Heat-bath dynamics of an Ising chain with second-neighbour coupling

Each site of an infinite chain has a spin + or −. A configuration's weight has a factor 4 for each pair of equal neighbours and 2/3 for each equal pair at distance 2. At rate 1 each site is redrawn given all the others. Bound the generator's gap Δ in equilibrium.

All bounds are rounded outwards (lower ones down, upper ones up), and net rates are rounded down. The percentage width comes from the printed bounds.

Minus the generator is H = Σhᵢ, with projectors hᵢ = 1 − (conditional average over site i). In each context, with a dot for that site, the odds of +:− are
64:9 in ++·++
16:1 in ++·+− −+·++
4:9 in ++·−+ +−·++
1:1 in ++·−− +−·+− −+·−+ −−·++
1:36 in +−·−+
1:16 in +−·−− −−·−+
36:1 in −+·+−
9:4 in −+·−− −−·+−
9:64 in −−·−−

Path coupling gives Δ ≥ κ if a one-site difference between two copies always heals faster, by κ, than it spreads. It spreads to a neighbour at the difference of that neighbour's two flip rates. The worst contexts, one for each net rate:
context | healing rate | spreading rates at offsets −2,−1,1,2 | net
++++·−+−− | 1 | 80/1241, 15/34, 15/34, 80/1241 | −14/1241
+−−−·−−−+ | 1 | 20/629, 540/949, 540/949, 20/629 | −0.202
++++·+++− | 1 | 80/1241, 540/949, 540/949, 20/629 | −0.235
++++·++++ | 1 | 80/1241, 540/949, 540/949, 80/1241 | −59/221
+++−·+−−+ | 1 | 5/26, 540/949, 540/949, 5/26 | −496/949
So it fails.

On 2 free sites (in parentheses) between fixed ones, the slowest blocks of H are
++(++,+−,−+,−−)++ (and 1 more with this spectrum): [[234,−117,−117,0], [−832,1489,0,−657], [−832,0,1489,−657], [0,−292,−292,584]]/949, eigenvalues 0, 409/949, 1.57, 2
++(++,+−,−+,−−)+− (and 3 more with this spectrum): [[226/1241,−1/17,−9/73,0], [−16/17,361/221,0,−9/13], [−64/73,0,201/146,−1/2], [0,−4/13,−1/2,21/26]], characteristic polynomial x(x − 2)(16133x² − 32266x + 12083), eigenvalues 0, 0.499, 1.50, 2
++(++,+−,−+,−−)−+ (and 3 more with this spectrum): [[12284,−11322,−962,0], [−5032,13209,0,−8177], [−15392,0,31304,−15912], [0,−8177,−442,8619]]/16354, characteristic polynomial x(x − 2)(16354x² − 32708x + 14329), eigenvalues 0, 0.648, 1.35, 2
++(++,+−,−+,−−)−− (and 3 more with this spectrum): [[19,−17,−2,0], [−17,34,0,−17], [−32,0,64,−32], [0,−17,−2,19]]/34, eigenvalues 0, 19/34, 49/34, 2

On 3 free sites, the nonzero blocks of H are
++(+++,++−,+−+,+−−,−++,−+−,−−+,−−−)++ (and 1 more with this spectrum): eigenvalues 0, 0.353, 0.844, 1.45, 1.77, …
++(+++,++−,+−+,+−−,−++,−+−,−−+,−−−)+− (and 3 more with this spectrum): eigenvalues 0, 0.376, 0.853, 1.51, 1.73, …
++(+++,++−,+−+,+−−,−++,−+−,−−+,−−−)−+ (and 3 more with this spectrum): eigenvalues 0, 0.455, 0.918, 1.39, 1.60, …
++(+++,++−,+−+,+−−,−++,−+−,−−+,−−−)−− (and 1 more with this spectrum): eigenvalues 0, 0.404, 0.896, 1.36, 1.68, …
+−(+++,++−,+−+,+−−,−++,−+−,−−+,−−−)+− (and 1 more with this spectrum): eigenvalues 0, 0.517, 0.937, 1.42, 1.53, …
+−(+++,++−,+−+,+−−,−++,−+−,−−+,−−−)−+ (and 1 more with this spectrum): eigenvalues 0, 0.410, 0.852, 1.58, 1.70, …

A short certificate, checked exactly, is M = 0.5{h₁,h₂} + 0.5{h₂,h₃} + {h₁,h₃} + ΣᵢΣ_P aᵢ(P) Pᵢ ≥ 0, where h = ΣP, with one projector P for each context:
context | a₁, a₂, a₃ | 1 − Σa
++·++ | 0.12, 0.5, 0.11 | 0.27
++·+− | −0.05, 0.6, 0.18 | 0.27
++·−+, −−·+− | 0.27, 0.38, 0.08 | 0.27
++·−− | 0.16, 0.4, 0.17 | 0.27
+−·++ | 0.09, 0.38, 0.26 | 0.27
+−·+−, −+·−+ | 0.2, 0.3, 0.23 | 0.27
+−·−+, −+·+− | 0.3, 0.2, 0.23 | 0.27
+−·−−, −+·++ | 0.1, 0.65, −0.02 | 0.27
−+·−− | 0.1, 0.38, 0.25 | 0.27
−−·++ | 0.15, 0.41, 0.17 | 0.27
−−·−+ | −0.05, 0.65, 0.13 | 0.27
−−·−− | 0.12, 0.49, 0.12 | 0.27
The anticommutators have total weight 1 at each distance up to 2, as in H², and farther terms commute and have products ≥ 0. So the translates of M add up to at most H² − 0.27H, and Δ ≥ 0.27.

The transfer matrix on ++, +−, −+, −− is [[8,3,0,0], [0,0,2,12], [12,2,0,0], [0,0,3,8]]/3. From (9x² − 18x + 20)(9x² − 30x − 20) = 0 its top eigenvalue is (5 + 3√5)/3, with left vector (1, 0.3090, 0.3090, 1) and right (1, 1.236, 1.236, 1). Unrounded, these give P(+++) = 0.2472, P(++−) = 0.1146, P(+−+) = 0.0236, P(+−−) = 0.1146, P(−++) = 0.1146, P(−+−) = 0.0236, P(−−+) = 0.1146, P(−−−) = 0.2472.

Upper bounds. A test function Σₓe^(ikx)uₓ gives Δ ≤ f/S, its Dirichlet form over its variance, per site. Below, [w] is 1 where the string w occurs and 0 elsewhere. For u = spin at k = 0, f sums probability × rate × |change|² over one direction of each move that contributes: ++(−→+)++ 0.0162 × 64/73 × 4; ++(−→+)+− 0.00334 × 16/17 × 4; ++(−→+)−+ 0.0301 × 4/13 × 4; ++(−→+)−− 0.0649 × 1/2 × 4; −+(−→+)++ 0.00334 × 16/17 × 4; −+(−→+)+− 0.000689 × 36/37 × 4; −+(−→+)−+ 0.00620 × 1/2 × 4; −+(−→+)−− 0.0134 × 9/13 × 4; +−(−→+)++ 0.0301 × 4/13 × 4; +−(−→+)+− 0.00620 × 1/2 × 4; +−(−→+)−+ 0.0248 × 1/37 × 4; +−(−→+)−− 0.0535 × 1/17 × 4; −−(−→+)++ 0.0649 × 1/2 × 4; −−(−→+)+− 0.0134 × 9/13 × 4; −−(−→+)−+ 0.0535 × 1/17 × 4; −−(−→+)−− 0.115 × 9/73 × 4. S is the Fourier sum of the covariances at all distances, and both come from unrounded values. The best few distinct bounds from each length of string, with k the best multiple of π/2 or π/3 for each u:
u | mean | covariance at distance 0, 1, … | k | S | f | Δ ≤
spin | 0 | 1.00, 0.447, 0.0833 | 0 | 1.95 | 0.602 | 0.309
[++] | 0.362 | 0.231, 0.116, 0.0380 | 0 | 0.525 | 0.193 | 0.368
[+−] | 0.138 | 0.119, −0.0191, −0.0151 | π/3 | 0.1308 | 0.09647 | 0.738
[+++] | 0.247 | 0.186, 0.108, 0.0543 | 0 | 0.5391 | 0.2374 | 0.441
[++−] | 0.115 | 0.101, −0.0131, −0.0131 | π/3 | 0.1203 | 0.09078 | 0.755
[++++] | 0.169 | 0.140, 0.0869, 0.0503, 0.0254 | 0 | 0.4789 | 0.2436 | 0.509
Optimizing u on 3, 4, 5, 7, 9 sites (4, 8, 16, 64, 256 parameters, 0.6 s) gives Δ ≤ 0.3084, 0.30485, 0.30446, 0.30443, 0.30443 at k = 0.

Lower bounds. Let εₘ be the least nonzero level of m consecutive terms with the worst fixed boundary. Terms more than 2 apart commute, so their products are ≥ 0, and ‖h‖ ≤ 1. Squaring the block and adding its translates, as Knabe did, then gives Δ ≥ (mεₘ − 2²)/(m − 2), which no length below makes positive. More flexibly, a semidefinite program makes Σᵢⱼhᵢhⱼ/(m − |i − j|) − γΣhᵢ/m + Y⊗1 − 1⊗Y ≥ 0 on the block, where Y acts on the excited states of m − 1 terms, within each class of strings that they connect. Over all translates Y cancels and only distant products are missing, so H² ≥ γH and Δ ≥ γ.
m | largest matrix | εₘ ≥ | that boundary | unknowns in Y | γ | seconds
3 | 8 | 0.3530 | ++…++ | 96 | 0.294 | 0.1
4 | 16 | 0.3308 | ++…++ | 448 | 0.3027 | 0.2
5 | 32 | 0.3213 | ++…++ | 1920 | 0.30420 | 2
6 | 64 | 0.3155 | ++…−− | – | not run | 0.05
7 | 128 | 0.3113 | ++…−− | – | not run | 0.1
8 | 256 | 0.3091 | ++…−− | – | not run | 0.7

What mattered at m = 5. Each version of that inequality is limited by a worst block state (uncertified), whose products at distance 0, 1, … add up to about the best γ, in units of its energy. With Y = 0 it has 5, 26, 38, 26, 5% of its energy on successive terms (averaged over degenerate states), whereas Y forces equal shares.
version | % of its energy in the leading contexts | products by distance | γ
Y = 0 | ++·−−: 15, −−·++: 15, ++·++: 15, −−·−−: 15, the rest: 40 | 1.000, −1.001, 0.203, 0.005, 0.0003 | 0.207
no products beyond distance 2 | ++·−−: 18, −−·++: 18, ++·++: 13, −−·−−: 13, the rest: 38 | 1.000, −0.911, 0.207 | 0.2962
full | ++·−−: 18, −−·++: 18, ++·++: 13, −−·−−: 13, the rest: 38 | 1.000, −0.916, 0.215, 0.005, 0.001 | 0.30420

So 0.30420 ≤ Δ ≤ 0.30443, a width of 0.076% of the upper bound.